Bottom of the lowest band, from local energies, in a one-dimensional lattice with a centre of inversion

A particle in the infinite continuum has H = −∇² + V, where

V = −0.6 C₁ − 0.4 C₂ − 0.3 C₃ + 0.2 C₄
C₁ = cos x
C₂ = cos 3x
C₃ = cos 4x
C₄ = cos 6x

Here x is the position times the lattice's wave number b, and energies are in units of ħ²b²/2m. Bound the least energy E₀, which is measured from V's mean.

Bounds and percentage ranges are rounded outwards (lower limits down, upper ones up). Percentages come from the printed numbers.

Term by term V ≥ −(0.6×1 + 0.4×1 + 0.3×1 + 0.2×1) = −1.5, and subdividing the cell proves V ≥ v = −1.11. To improve on E₀ ≥ −1.11, write H = (∇ + ∇S)†·(∇ + ∇S) + ε, with S real and periodic. Here ε = V + ∇²S − |∇S|² is the local energy of exp(−S). The first term is nonnegative and annihilates exp(−S), so min ε ≤ E₀ ≤ max ε (Barta).

Build S from C₁, C₂, C₃ and C₄. Each symmetrized wave C below has −∇²C = tC, so its coefficient in ∇Cᵢ·∇Cⱼ is that in CᵢCⱼ times (tᵢ + tⱼ − t)/2.

wave | t | size at most
C₁ | 1 | 1
C₂ | 9 | 1
C₃ | 16 | 1
C₄ | 36 | 1
C₅ = cos 2x | 4 | 1
C₆ = cos 5x | 25 | 1
C₇ = cos 7x | 49 | 1
C₈ = cos 8x | 64 | 1
C₉ = cos 9x | 81 | 1
C₁₀ = cos 10x | 100 | 1
C₁₁ = cos 12x | 144 | 1

C₁² = 1/2 + (1/2) C₅, so |∇C₁|² = 1/2 − (1/2) C₅
C₁C₂ = (1/2) C₅ + (1/2) C₃, so ∇C₁·∇C₂ = (3/2) C₅ − (3/2) C₃
C₁C₃ = (1/2) C₂ + (1/2) C₆, so ∇C₁·∇C₃ = 2 C₂ − 2 C₆
C₁C₄ = (1/2) C₆ + (1/2) C₇, so ∇C₁·∇C₄ = 3 C₆ − 3 C₇
C₂² = 1/2 + (1/2) C₄, so |∇C₂|² = 9/2 − (9/2) C₄
C₂C₃ = (1/2) C₁ + (1/2) C₇, so ∇C₂·∇C₃ = 6 C₁ − 6 C₇
C₂C₄ = (1/2) C₂ + (1/2) C₉, so ∇C₂·∇C₄ = 9 C₂ − 9 C₉
C₃² = 1/2 + (1/2) C₈, so |∇C₃|² = 8 − 8 C₈
C₃C₄ = (1/2) C₅ + (1/2) C₁₀, so ∇C₃·∇C₄ = 12 C₅ − 12 C₁₀
C₄² = 1/2 + (1/2) C₁₁, so |∇C₄|² = 18 − 18 C₁₁

For S = s₁C₁ + s₂C₂ + s₃C₃ + s₄C₄, ε has mean −0.5 s₁² − 4.5 s₂² − 8 s₃² − 18 s₄², and its terms include C₁ times −0.6 − s₁ − 12 s₂s₃, C₂ times −0.4 − 9 s₂ − 4 s₁s₃ − 18 s₂s₄, C₃ times −0.3 − 16 s₃ + 3 s₁s₂ and C₄ times 0.2 − 36 s₄ + 4.5 s₂².

The coefficients −0.6, −2/45, −0.01875 and 1/180 would make ∇²S cancel V. Tuned for a term-by-term estimate, S = −0.53 C₁ − 0.047 C₂ − 0.014 C₃ + 0.006 C₄ gives
ε = −0.1526065 − 0.077896 C₁ − 0.001604 C₂ − 0.00127 C₃ − 0.0060595 C₄ + 0.067736 C₅ + 0.04876 C₆ − 0.011184 C₇ + 0.001568 C₈ − 0.005076 C₉ − 0.002016 C₁₀ + 0.000648 C₁₁.
The waves add up to at most 0.2239 in size, so E₀ ≥ −0.377.

Tuned for the true minimum, S = −0.48 C₁ − 0.047 C₂ − 0.012 C₃ + 0.006 C₄ gives
ε = −0.1269405 − 0.126768 C₁ + 0.005036 C₂ − 0.04032 C₃ − 0.0060595 C₄ + 0.049248 C₅ + 0.04032 C₆ − 0.010512 C₇ + 0.001152 C₈ − 0.005076 C₉ − 0.001728 C₁₀ + 0.000648 C₁₁.
At x = 0, ε ≈ −0.221, and subdivision proves −0.223 ≤ ε ≤ 0.08 everywhere.

Since min ε is concave in S, it can be maximized numerically, and then proved by subdivision. The listed waves join S in order of their terms' sizes in the last ε above. The shortfall is measured from the upper end of −0.180439 ≤ E₀ ≤ −0.180438, which Ritz's method and a Schur complement give in 54 fully symmetric functions (the ground state is positive, so it has that symmetry).

waves in S | rounded coefficients of C₁, C₂, C₃, C₄ | E₀ ≥ | relative shortfall | time
C₁, C₂, C₃ and C₄ | −0.49, −0.048, −0.011, 0.006 | −0.220 | 22% | 10 ms
+ C₅, C₆ | −0.57, −0.048, −0.014, 0.005 | −0.1899 | 5.2% | 28 ms
+ C₇, C₉, C₁₀ | −0.57, −0.050, −0.013, 0.006 | −0.1818 | 0.75% | 45 ms
+ C₈, C₁₁ | −0.58, −0.050, −0.013, 0.006 | −0.18064 | 0.11% | 46 ms

The dual of the first row minimizes the energy over densities subject only to the uncertainty relation ⟨−∇²⟩ ≥ (1/4) ⟨C₁⟩²/⟨1/2 − (1/2) C₅⟩ and those for other mixtures of C₁, C₂, C₃ and C₄. These means are uncertified:

mean of | relaxed density | ground state
C₁ | 0.54 | 0.50
C₂ | 0.044 | 0.071
C₃ | 0.042 | 0.037
C₄ | −0.098 | −0.003
−∇² | 0.16 | 0.16

Second-order perturbation theory gives −0.6²×(1/2)/1 − 0.4²×(1/2)/9 − 0.3²×(1/2)/16 − 0.2²×(1/2)/36 ≈ −0.192257, which is provably too low, by 6.5% to 6.6% of |E₀|.